Bounds on the lowest ²Σ⁺ and ⁴Σ⁺ levels of LiHeH³⁺ (line with spacings R and 2R, R = 1.25 bohr)

Three electrons move in the continuum around fixed nuclei: Li, He and H lie on a line in that order, with spacings R and 2R, where R = 1.25. In atomic units Ĥ = h₁ + h₂ + h₃ + 1/r₁₂ + 1/r₁₃ + 1/r₂₃, with h = −∇²/2 − 3/r_Li − 2/r_He − 1/r_H. Energies omit the nuclear repulsion, 6/1.25 + 2/2.5 + 3/3.75 = 6.4. The point group is C∞v, of whose rotations about the z axis only multiples of 45° are used to sort the states. In each of the sectors ²Σ⁺ (totally symmetric) and ⁴Σ⁺, the levels are E₀ ≤ E₁ ≤ …, with each multiplet counted once. Enclose E₀.

Bounds are rounded outwards (lower ones and ρ down, upper ones up). Percentage gaps come from the printed numbers.

The simplest bound unites the centres. With the hydrogen-like g_A = −∇²/2 − 6/r_A, h = (1/2)g_Li + (1/3)g_He + (1/6)g_H, so dropping the repulsion and filling each g's shells gives at least −40.5 for doublets (1s² 2s) and −27 for quartets (1s 2s 2p). The states of h below −0.85 are counted by the eigenvalues above 1 of its Birman–Schwinger kernel. Expanding that in 1950 Sturmians, with a bound on the rest, shows that eigenvalue number 31 is at most 0.986, so there are only 30: 10×σ + 6×π + 3×δ + φ. Gaussian orbitals |i⟩ approximate those, and 3×σ + 2×π more allow for correlation. Bounds on their residuals prove h ≥ Σ eᵢ|i⟩⟨i| − 0.85(1 − P), where P projects on all 37. These are the main ones used below, with their radius about the centre of charge, their mean inverse distance from each kind of centre (which shows where they sit) and their e:

orbital | √⟨r²⟩ | ⟨1/r_Li⟩ | ⟨1/r_He⟩ | ⟨1/r_H⟩ | e
1σ | 1.10 | 2.86 | 0.93 | 0.28 | −6.458
2σ | 0.864 | 1.08 | 2.10 | 0.38 | −4.411
1π | 1.53 | 0.86 | 0.77 | 0.30 | −2.713
3σ | 2.15 | 0.64 | 0.62 | 0.49 | −2.348
4σ | 2.3 | 0.66 | 0.54 | 0.64 | −2.184
5σ | 2.2 | 0.67 | 0.75 | 0.31 | −1.868
6σ | 2.8 | 0.48 | 0.55 | 0.82 | −1.563
1δ | 2.4 | 0.48 | 0.48 | 0.28 | −1.543
1φ | 3.7 | 0.31 | 0.31 | 0.23 | −0.981

Without repulsion a configuration has its bare energy, the sum of its e. Bazley's projection restores part of the repulsion: by Cauchy–Schwarz, 1/r₁₂ is at least the operator that is (Q r₁₂ Q)⁻¹ on a set Q of orbital pairs and 0 elsewhere. One use of it is to split Ĥ into pairs, as half the sum of hᵢ + hⱼ + 2/rᵢⱼ. Each term is then above −9.381 (³Σ⁺) as a triplet and −10.192 (¹Σ⁺) as a singlet. That gives (3/4)(−9.381 − 10.192) ≥ −14.680 for doublets, which have on average 3/2 pairs of each kind, and (3/2)(−9.381) ≥ −14.072 for quartets, whose three pairs are all triplets. With the three projected repulsions kept together, a state with an electron outside P is only known to lie above the other two electrons' bound plus that electron's −0.85. That is a ceiling on the bounds, at −11.435 − 0.85 = −12.285 for doublets and −10.108 − 0.85 = −10.958 for quartets. With all pairs in Q, the sectors with the lowest bounds are:

sector | lowest configuration | bare | configurations | E₀ ≥
²Σ⁺ | (1σ)² 2σ | −6.458 − 6.458 − 4.411 = −17.327 | 1933 | −14.203
²Π | (1σ)² 1π | −6.458 − 6.458 − 2.713 = −15.629 | 2816 | −12.796
²Δ | (1σ)² 1δ | −6.458 − 6.458 − 1.543 = −14.459 | 2081 | ceiling
²Φ | (1σ)² 1φ | −6.458 − 6.458 − 0.981 = −13.897 | 1402 | ceiling
⁴Σ⁺ | 1σ 2σ 3σ | −6.458 − 4.411 − 2.348 = −13.217 | 797 | −11.556
⁴Π | 1σ 2σ 1π | −6.458 − 4.411 − 2.713 = −13.582 | 1313 | −11.512
⁴Δ | 1σ 2σ 1δ | −6.458 − 4.411 − 1.543 = −12.412 | 955 | ceiling
⁴Σ⁻ | 1σ (1π)² | −6.458 − 2.713 − 2.713 = −11.884 | 667 | ceiling
⁴Φ | 1σ 2σ 1φ | −6.458 − 4.411 − 0.981 = −11.850 | 634 | ceiling

The next bare energies in ²Σ⁺ are 1σ (2σ)² at −15.280, (1σ)² 3σ at −15.264 and (1σ)² 4σ at −15.100. The next bare energies in ⁴Σ⁺ are 1σ 2σ 4σ at −13.053, 1σ 2σ 5σ at −12.737 and 1σ 2σ 6σ at −12.432. With Q limited to pairs of the lowest orbitals (47 s in all), the ceiling and the first two levels' bounds are:

orbitals | ²Σ⁺ ceiling | E₀ ≥ | E₁ ≥ | ⁴Σ⁺ ceiling | E₀ ≥ | E₁ ≥
2 | −12.441 | −14.482 | −13.940 | −11.020 | −12.519 | −12.355
4 | −12.435 | −14.476 | −13.934 | −11.020 | −12.519 | −12.355
5 | −12.425 | −14.452 | −13.760 | −11.008 | −12.343 | −12.027
7 | −12.405 | −14.419 | −13.119 | −11.002 | −11.716 | −11.619
12 | −12.399 | −14.394 | −13.085 | −10.993 | −11.611 | −11.388
18 | −12.389 | −14.381 | −13.072 | −10.991 | −11.604 | −11.381
30 | −12.386 | −14.371 | −13.068 | −10.988 | −11.598 | −11.375
32 | −12.350 | −14.309 | −13.027 | −10.971 | −11.574 | −11.348
37 | −12.285 | −14.203 | −12.956 | −10.958 | −11.556 | −11.323

For a normalized ψ of K symmetrized correlated Gaussians, λ = ⟨Ĥ⟩ is an upper bound and r = (Ĥ − λ)ψ is the residual. If λ < ρ ≤ E₁, then (Ĥ − E₀)(Ĥ − ρ) ≥ 0, which gives Temple's E₀ ≥ λ − ‖r‖²/(ρ − λ). Even with half its kinetic energy, h is certified to stay above −12.1. So with T the electrons' kinetic energy and any s > 0, Ĥ + c ≥ (T + s)/2 for c = 36.3 + s/2. Dividing the product by Ĥ + c discounts the residual's short wavelengths, and gives the weighted bound E₀ ≥ λ − μ(ρ + c)/(ρ − λ) for a certified μ ≥ 2⟨r|(T + s)⁻¹|r⟩. Both norms are rounded up far enough to cover the rounding of λ.

²Σ⁺ has ρ = −12.956, s = 10 and c = 41.3:

K | λ | ‖r‖² | μ | Temple's bound | weighted bound | seconds
4 | −13.759 | 33.5 | 0.317 | −55.5 | −24.949 | 0.3
8 | −13.906 | 25.8 | 0.179 | −41.1 | −19.247 | 0.9
16 | −13.985 | 16.9 | 0.0717 | −30.5 | −15.960 | 1.8
32 | −14.015 | 11.3 | 0.0231 | −24.7 | −14.634 | 4.5
64 | −14.025 | 6.56 | 0.00655 | −20.17 | −14.199 | 13
128 | −14.0283 | 3.27 | 0.00158 | −17.08 | −14.0701 | 48
256 | −14.02895 | 1.60 | 0.000322 | −15.53 | −14.03746 | 180

In the last row ρ − λ = 1.07295, so the weighted bound subtracts 0.000322·28.344/1.07295 ≤ 0.00851.

⁴Σ⁺ has ρ = −11.323, s = 10 and c = 41.3:

K | λ | ‖r‖² | μ | Temple's bound | weighted bound | seconds
4 | −11.332 | 23.0 | 0.206 | −2566.9 | −697.473 | 0.2
8 | −11.438 | 18.2 | 0.112 | −169.7 | −40.633 | 0.5
16 | −11.489 | 12.9 | 0.0535 | −89.2 | −21.151 | 1.5
32 | −11.515 | 7.16 | 0.0181 | −48.9 | −14.341 | 4.0
64 | −11.525 | 4.84 | 0.00707 | −35.5 | −12.575 | 13
128 | −11.528 | 2.82 | 0.00197 | −25.3 | −11.817 | 45
256 | −11.5294 | 1.35 | 0.000373 | −18.08 | −11.5836 | 170

In the last row ρ − λ = 0.2064, so the weighted bound subtracts 0.000373·29.977/0.2064 ≤ 0.0542.

Here are the lower bounds together. In brackets is each one's gap to the best upper bound, relative to the ionization energy (the ion's ground energy, from a separate trial function, less this level's upper bound: −11.323 + 14.028 = 2.705 for ²Σ⁺) and the mean electron repulsion (1.517 for ⁴Σ⁺).

method | ²Σ⁺ | ⁴Σ⁺
united centres | −40.5 (979%) | −27 (1020%)
bare | −17.327 (122%) | −13.217 (111%)
pairs | −14.680 (24%) | −14.072 (168%)
Bazley, 37 orbitals | −14.203 (6.4%) | −11.556 (1.8%)
Temple | −15.53 (55%) | −18.08 (432%)
weighted | −14.03746 (0.31%) | −11.5836 (3.6%)
E₀ ∈ | [−14.03746, −14.02895] | [−11.556, −11.5294]

⁴Σ⁺ − ²Σ⁺ is in [2.47295, 2.50806], and the first row whose bound on ⁴Σ⁺ proves that order is "bare". Adding 6.4 for the centres puts ²Σ⁺ above −7.638, at least 1.584 above separated ground-state Li⁺ + He⁺ + H⁺ (at most −(3 − 5/16)² − 2 ≤ −9.222, by a screened 1s² trial function). Adding 6.4 for the centres puts ⁴Σ⁺ above −5.156, at least 1.844 above separated ground-state Li²⁺ + He⁺ + H (−9/2 − 2 − 1/2 = −7). The lowest doublet is ²Σ⁺, as the same methods give ²Π ≥ −12.796 and at least −12.285 in every other sector. The lowest quartet is ⁴Σ⁺, as the same methods give ⁴Π ≥ −11.512 and at least −10.958 in every other sector. The last trial functions have these means, which are not bounds (Σ runs over the electrons or their pairs, and equivalent centres are averaged):

state | kinetic energy | r₁₂ | Σ1/rᵢⱼ | Σ1/r_Li | Σ1/r_He | Σ1/r_H
²Σ⁺ | 9.796 | 1.33 | 3.044 | 6.084 | 3.827 | 0.963
⁴Σ⁺ | 8.199 | 2.53 | 1.517 | 4.211 | 3.472 | 1.669